Delsarte–Yudin and Cohn–Woo three-point bounds for 30 axes on ℝP⁴ with the Coulomb repulsion 1/r

N = 30 undirected axes in ℝ⁵ act as classical particles. Two at an angle θ have the distance r = sin θ. The energy E sums 1/r over all 435 pairs, and E₀ is its minimum.

Bounds are rounded outwards (lower ones down, upper ones up). The percentages that pairs and triples leave or close come from the printed bounds, and shares of the slack are rounded so that they add up.

With t = cos²θ, a pair has f(t) = 1/(1 − t)^(1/2). The zonal polynomials of ℝP⁴ are P₁ = (5t − 1)/4, P₂ = (21t² − 14t + 1)/8, P₃ = (429t³ − 495t² + 135t − 5)/64, P₄ = (2431t⁴ − 4004t³ + 2002t² − 308t + 7)/128, … By the addition theorem, each structure factor S_k = 1 + (1/15) Σ_pairs P_k(t) is a sum of squares. For h = Σ c_k P_k,
E = 450 c₀ − 15 h(1) + Σ_pairs (f − h) + 15 Σ_(k≥1) c_k S_k,
so E₀ ≥ 450 c₀ − 15 h(1) if h ≤ f and c₁, c₂, … ≥ 0.

Where should h touch f? The uniform moments are ⟨t^j⟩ = 1/5, 3/35, 1/21, … If S₁ to S_m vanished, a particle's 29 partners would have Σ t^j = 30⟨t^j⟩ − 1 = 5, 11/7, 3/7, … up to j = m. Rule m, the Gauss or Radau quadrature for these sums, puts w partners at each root t of a polynomial. As f's derivatives are nonnegative, its Hermite interpolant there is an h ≤ f. Each has c_k ≥ 0, and proves E₀ ≥ 15 Σ w f. The last column is the rule's own 1 + Σ w P_(m+1)(t), which no real configuration can make negative. All entries are calculated from the unrounded t and w.
m | polynomial | t (w) | f(t) | lower bound | S_(m+1)
1 | 29t − 5 | 5/29 (29) | 1.099 | 478.17 | −1.9
2 | t(35t − 11) | 0 (13.09), 11/35 (15.91) | 1.000, 1.208 | 484.544 | 0.44
At m = 3, 63t² − 14t − 1 has a root outside (0, 1). Rule 2 has S₄ = 2.6, S₅ = −0.28, S₆ = 1.3, S₇ = 1.2, S₈ = 1.0. Imposing S_k ≥ 0 up to k = 14 gives 484.632.

For an explicit h of degree 2, round the nodes to 0, 0.3, 0.3 (doubled where h is tangent). Calculated unrounded and shown to 5 decimals, f's divided differences are
order 0: 1, 1.19523, 1.19523
order 1: 0.65076, 0.85373
order 2: 0.67658
h = 1 + 0.65076t + 0.67658t(t − 0.3)
= 1 + 0.44779t + 0.67658t²
= 1.14755 + 0.71907 P₁ + 0.25774 P₂.
Here f − h = t(t − 0.3)² f⁽³⁾(ξ)/6 ≥ 0, h(1) = 2.12436 and E₀ ≥ 484.53.

Could real particles follow rule 2? Call its shells A, B. The polynomials ℓ_a = Σ ℓ_ak P_k that are 1 on shell a and 0 on the others are 0.3636 − 2.5455 P₁, 0.6364 + 2.5455 P₁. Sums of their products would be uniform averages, so a pair in shell c, at t, would carry 30 Σ ℓ_ak ℓ_bk P_k(t)/n_k − ℓ_a(1)δ_bc − ℓ_b(1)δ_ac triangles with the other sides a and b, where n_k = 1, 14 counts harmonics. The table uses the unrounded t and ℓ.
ab on c | Gram determinant (best signs) | count
AA on A | 1 | 4.86
AB on A | 0.686 | 7.231
BB on A | 0.371 | 8.678
AA on B | 0.686 | 5.95
AB on B | 0.371 | 7.14
BB on B | 0.41 | 7.769
The counts aren't all integers.

For three distinct particles x, y, z let u = x·y, v = x·z, p = y·z − uv and q = (1 − u²)(1 − v²). The zonal polynomials of the azimuths about x become Q₀ = 1, Q₁ = p, Q₂ = (4p² − q)/3, Q₃ = 2p³ − pq, Q₄ = (16p⁴ − 12p²q + q²)/5, Q₅ = (16p⁵ − 16p³q + 3pq²)/3, … Averaged over triples, for i, j of the parity of k, M_k[i, j] = 28⟨u^i v^j Q_k⟩ + ⟨u^(i+j) (1 − u²)^k⟩ is positive semidefinite, by the same addition theorem, and the Gram determinant requires q ≥ p². A semidefinite program adds this up to total degree D, and interval arithmetic verifies its bound.
D | moments | nearest shells t (w) with w > 0.06, uncertified | lower bound | seconds
8 | 14 | 0.01 (13.7), 0.32 (15.3) | no gain | 0.3
12 | 33 | 0 (8.2), 0.02 (5.6), 0.32 (15.2) | 484.643 | 0.5
16 | 63 | 0.0001 (9.6), 0.04 (4.3), 0.18 (1.2), 0.33 (13.9) | 484.749 | 0.8
20 | 107 | 0.0005 (10.5), 0.03 (1.6), 0.1 (2.8), 0.33 (13), 0.37 (1.1) | 484.764 | 2.8
24 | 168 | 0.003 (11.9), 0.11 (3.1), 0.33 (13.9) | no gain | 37

The best of 1000 numerical descents has, numerically, 2 kinds of site (15 + 15). Its pairs lie at t = 0 (×150), 1/16 (×60), 1/4 (×105), 3/8 (×120), where f = 1.000, 1.033, 1.155, 1.265. Its verified energy gives 484.764 ≤ E₀ ≤ 485.001. Random positions average 512.47, so the correlation energy (the amount that the upper bound saves) is 27.47. Pairs alone leave 1.3% of the correlation energy. Triples close 0% of that at D = 8, 3.0% at D = 12, 31.7% at D = 16, 35.8% at D = 20 and 35.8% at D = 24, leaving 0.86%.

At D = 16 the gain over pairs (uncertified) falls to 83% without q ≥ p², 93% without M₀, 33% without M₁, 27% without M₂, 21% without M₃, 60% without M₄ and 60% without M₅. These tests don't cover the other constraints. At D = 20, S₁ to S₆ are 0, 0.0064, 0.56, 2.3, 0.14, 1.0 in the relaxed optimum (where 0 means under 10⁻⁴) and 0, 0.018, 0.64, 2.1, 0.28, 1.1 in the trial. On the trial, the certificate's slack comes from M₄ (31%), M₅ (26%), penalized triangles (24%), M₂ (17%) and smaller terms (2%). No pair's slack can exceed the gap, so interval bounds on it show that a ground state has every r ≥ 0.27.